Quenched free energy of a disordered three-state Potts ladder

Each site of an infinite two-leg ladder has one of three colours. A step adds a rung, with weight u if its colours agree or v if not, times x for each leg along which the colour repeats. Steps are independently of type A with (u, v) = (1, 4) or B with (u, v) = (4, 1), equally likely, and x = 2 throughout. Bound γ = lim ⟨ln Z⟩/N = −βf per step.

Bounds are rounded outwards (lower ones down, upper ones up), as are the least and greatest ratios below. Gaps come from the printed numbers.

The state is the last rung, alike or unlike. From the old state (row) to the new (column), the transfer matrices are A = [6 40; 5 44] and B = [24 10; 20 11].

By Jensen, averaging Z itself bounds γ from above: (1/2)A + (1/2)B = [30 50; 25 55]/2 has the characteristic polynomial 2λ² − 85λ + 200 and top eigenvalue 40, so γ ≤ 3.6889. Multiplying each type's matrix by some c > 0 only adds ⟨ln c⟩ to γ, but can improve this annealed bound (Morita). Annealing shifts the types' frequencies to 0.600 and 0.400, and c = (2, 3) counters that. It gives [84 110; 70 121]/2, with eigenvalue (205 + √32169)/4 ≈ 96.0893, and subtracting (1/2) ln 2 + (1/2) ln 3 leaves γ ≤ 3.6694. Such weights on runs of 2, 3 and 4 steps give 3.6691193, 3.6691188 and 3.6691188. From below, ln Z is convex in the entries' logarithms, so each entry may be replaced by its geometric mean: [12 20; 10 22] has eigenvalue 32.0000, and γ ≥ 3.4657.

End the product of matrices with the column e = (1, 1), which doesn't change γ. A step M after the k steps W multiplies Z by a weighted mean of the ratios of WMe's components to We's, whatever came earlier. So the mean logarithms of the least and greatest ratio bound γ.
k = 0: Ae = (46, 49): 46 to 49; Be = (34, 31): 31 to 34. So (1/2) ln 46 + (1/2) ln 31 ≤ γ ≤ (1/2) ln 49 + (1/2) ln 34, or 3.631 ≤ γ ≤ 3.710.
k = 1: AAe = (2236, 2386): 1118/23 to 2386/49; ABe = (1444, 1534): 1534/49 to 722/23; BAe = (1594, 1459): 797/17 to 1459/31; BBe = (1126, 1021): 1021/31 to 563/17. So (1/4) ln(1118/23) + (1/4) ln(1534/49) + (1/4) ln(797/17) + (1/4) ln(1021/31) ≤ γ ≤ (1/4) ln(2386/49) + (1/4) ln(722/23) + (1/4) ln(1459/31) + (1/4) ln(563/17), or 3.6674 ≤ γ ≤ 3.6710.
k = 2: AAAe = (108856, 116164): 48.683 to 48.686; AABe = (70024, 74716): 31.314 to 31.317; ABAe = (67924, 72166): 47.038 to 47.045; ABBe = (47596, 50554): 32.955 to 32.962; BAAe = (77524, 70966): 48.634 to 48.641; BABe = (49996, 45754): 31.359 to 31.366; BBAe = (52846, 47929): 46.932 to 46.944; BBBe = (37234, 33751): 33.056 to 33.068. The unrounded ratios give 3.66904 ≤ γ ≤ 3.66920.
k = 3: AAAAe = (5299696, 5655496): 48.685 to 48.686; AAABe = (3408784, 3637624): 31.314 to 31.315; AABAe = (3294184, 3514924): 47.043 to 47.044; AABBe = (2307736, 2462356): 32.956 to 32.957; ABAAe = (3303784, 3510124): 48.639 to 48.640; ABABe = (2130136, 2263156): 31.360 to 31.361; ABBAe = (2234236, 2373106): 46.941 to 46.943; ABBBe = (1573444, 1671214): 33.057 to 33.059; BAAAe = (3774184, 3454924): 48.684 to 48.685; BAABe = (2427736, 2222356): 31.315 to 31.316; BABAe = (2351836, 2152306): 47.040 to 47.041; BABBe = (1647844, 1508014): 32.959 to 32.960; BBAAe = (2570236, 2331106): 48.636 to 48.637; BBABe = (1657444, 1503214): 31.363 to 31.364; BBBAe = (1747594, 1584139): 46.935 to 46.937; BBBBe = (1231126, 1115941): 33.063 to 33.065. The unrounded ratios give 3.6691154 ≤ γ ≤ 3.6691224.

Gaps are relative to the plain annealed bound's excess over the last row's midpoint, 0.0198.
k | sequences | γ ≥ | γ ≤ | gap | time
3 | 16 | 3.6691154 | 3.6691224 | 0.035% | <0.01 s
4 | 32 | 3.66911860 | 3.66911891 | 0.0016% | <0.01 s
5 | 64 | 3.669118741 | 3.669118756 | 7.6×10⁻⁵% | <0.01 s

The periodic chain AB = [944 500; 1000 534] grows at 3.6483 per step, below γ. Long pure stretches, with eigenvalues 25 + √561 and (35 + √969)/2, give 3.6919, above γ.